Bounds on C₃¹⁶⁺ (isosceles triangle with apex angle 120°, R = 1 bohr) carried over from other molecules

Two electrons move in the continuum around fixed nuclei: C(1) and C(3) are each a distance R from C(2), at an angle of 120°, where R = 1. In atomic units Ĥ = h₁ + h₂ + 1/r₁₂, with h = −∇²/2 − 6/r_C(1) − 6/r_C(2) − 6/r_C(3). Energies omit the nuclear repulsion, 2·36/1 + 36/1.732 ≈ 92.785. The point group is C2v, with C(1) at (0, 0.87, −0.17), C(2) at (0, 0, 0.33) and C(3) at (0, −0.87, −0.17). How well do certified results for other charges and sizes bound the energy E of its lowest singlet and triplet, with no new integral?

Bounds are rounded outwards (lower ones down, upper ones up), with L/κ and its weighted sum rounded down and the cost of missing charge up. Percentages come from the printed numbers.

Let another molecule have the certified lower bound L, and fit on some of these centres when enlarged κ times. Scaling gives κT − ΣZ/r + 1/r₁₂ ≥ L/κ with its charges Z, where T is the kinetic energy. Averaging over equivalent placings shares those charges out. From a library of solved molecules of comparable charge and size, a linear program picks some, with weights w that use no more repulsion than Ĥ has (Σw ≤ 1), and leave a share t = 1 − Σwκ ≥ 0 of T. If charges totalling z are missing once w is rounded down, they and tT are bounded like a hydrogenic atom, which costs z²/t for singlets and 5z²/(8t) for triplets. Then E is at least Σ wL/κ less that cost. Each row names a molecule, its charges and the centres that it is put on, and κ is the first two centres' distance here over that in the molecule (rounded up if irrational).

singlets of diatomics | L | κ | Z at C(1) | Z at C(2) | L/κ | w
Ne₂¹⁸⁺ (10, 10) on C(1), C(2) | −123.882 | 1/0.8 = 1.25 | 5 | 10 | −99.106 | 0.054
Ne₂¹⁸⁺ (10, 10) on C(1), C(3) | −115.216 | 1.732051/1.25 ≈ 1.38565 | 10 | 0 | −83.150 | 0.3
O₂¹⁴⁺ (8, 8) on C(1), C(2) | −76.025 | 1/1.25 = 0.8 | 4 | 8 | −95.032 | 0.354
F₂¹⁶⁺ (9, 9) on C(1), C(2) | −94.620 | 1/1.25 = 0.8 | 4.5 | 9 | −118.275 | 0.291
weighted sum |  | 0.999195 | 5.9955 | 5.991 | −98.3561 | 0.999

With z = 2·0.0045 + 0.009 and t = 0.000805, E ≥ −98.3561 − 0.4025 = −98.7586.

singlets of up to three centres | L | κ | Z at C(1) | Z at C(2) | L/κ | w
B₃¹³⁺ (5, 5, 5) on C(1), C(2), C(3) | −43.253 | 1/1 = 1 | 5 | 5 | −43.253 | 0.4
Ne₂¹⁸⁺ (10, 10) on C(1), C(2) | −123.882 | 1/0.8 = 1.25 | 5 | 10 | −99.106 | 0.006
Ne₂¹⁸⁺ (10, 10) on C(1), C(2) | −115.216 | 1/1.25 = 0.8 | 5 | 10 | −144.020 | 0.393
Ne₂¹⁸⁺ (10, 10) on C(1), C(3) | −115.216 | 1.732051/1.25 ≈ 1.38565 | 10 | 0 | −83.150 | 0.2
weighted sum |  | 0.99903 | 5.995 | 5.99 | −91.1257 | 0.999

With z = 2·0.005 + 0.01 and t = 0.00097, E ≥ −91.1257 − 0.4124 = −91.5381. From above, the library's best singlet trial function for this shape, that of B₃¹³⁺ (5, 5, 5) on C(1), C(2), C(3), with κ = 1, has T ≤ 20.680, 1/r₁₂ ≤ 1.791 and Σ1/r ≥ 3.025 at C(1)/C(3) and 7.093 at C(2), so E ≤ 20.680 + (1.791 − 12·3.025 − 6·7.093) ≤ −56.387.

triplets of diatomics | L | κ | Z at C(1) | Z at C(2) | L/κ | w
Ne₂¹⁸⁺ (10, 10) on C(1), C(2) | −123.845 | 1/0.8 = 1.25 | 5 | 10 | −99.076 | 0.054
Ne₂¹⁸⁺ (10, 10) on C(1), C(3) | −115.216 | 1.732051/1.25 ≈ 1.38565 | 10 | 0 | −83.150 | 0.3
O₂¹⁴⁺ (8, 8) on C(1), C(2) | −76.024 | 1/1.25 = 0.8 | 4 | 8 | −95.030 | 0.354
F₂¹⁶⁺ (9, 9) on C(1), C(2) | −94.619 | 1/1.25 = 0.8 | 4.5 | 9 | −118.274 | 0.291
weighted sum |  | 0.999195 | 5.9955 | 5.991 | −98.3535 | 0.999

With z = 2·0.0045 + 0.009 and t = 0.000805, E ≥ −98.3535 − 0.2516 = −98.6051.

triplets of up to three centres | L | κ | Z at C(1) | Z at C(2) | L/κ | w
B₃¹³⁺ (5, 5, 5) on C(1), C(2), C(3) | −42.277 | 1/1 = 1 | 5 | 5 | −42.277 | 0.41
Ne₂¹⁸⁺ (10, 10) on C(1), C(2) | −115.216 | 1/1.25 = 0.8 | 5 | 10 | −144.020 | 0.394
Ne₂¹⁸⁺ (10, 10) on C(1), C(3) | −115.216 | 1.732051/1.25 ≈ 1.38565 | 10 | 0 | −83.150 | 0.194
weighted sum |  | 0.9940161 | 5.96 | 5.99 | −90.2086 | 0.998

With z = 2·0.04 + 0.01 and t = 0.0059839, E ≥ −90.2086 − 0.8461 = −91.0547. From above, the library's best triplet trial function for this shape, that of B₃¹³⁺ (5, 5, 5) on C(1), C(2), C(3), with κ = 1, has T ≤ 23.753, 1/r₁₂ ≤ 0.967 and Σ1/r ≥ 4.006 at C(1)/C(3) and 5.385 at C(2), so E ≤ 23.753 + (0.967 − 12·4.006 − 6·5.385) ≤ −55.662.

Solving this system directly shows the losses. In brackets is each bound's distance from the direct upper bound, relative to the ionization energy (the ion's ground energy, from a separate trial function, less this level's upper bound: −30.137 + 57.369 = 27.232 for ¹A₁, −30.137 + 56.696 = 26.559 for ³B₂):

spin | direct enclosure | direct, without electron repulsion | carried lower bounds | carried upper bound
singlet | [−57.37185, −57.36990] | −60.298 (11%) | −98.7586 (152%), −91.5381 (125%) | −56.387 (3.6%)
triplet | [−56.696630, −56.696189] | −57.746 (4.0%) | −98.6051 (158%), −91.0547 (129%) | −55.662 (3.9%)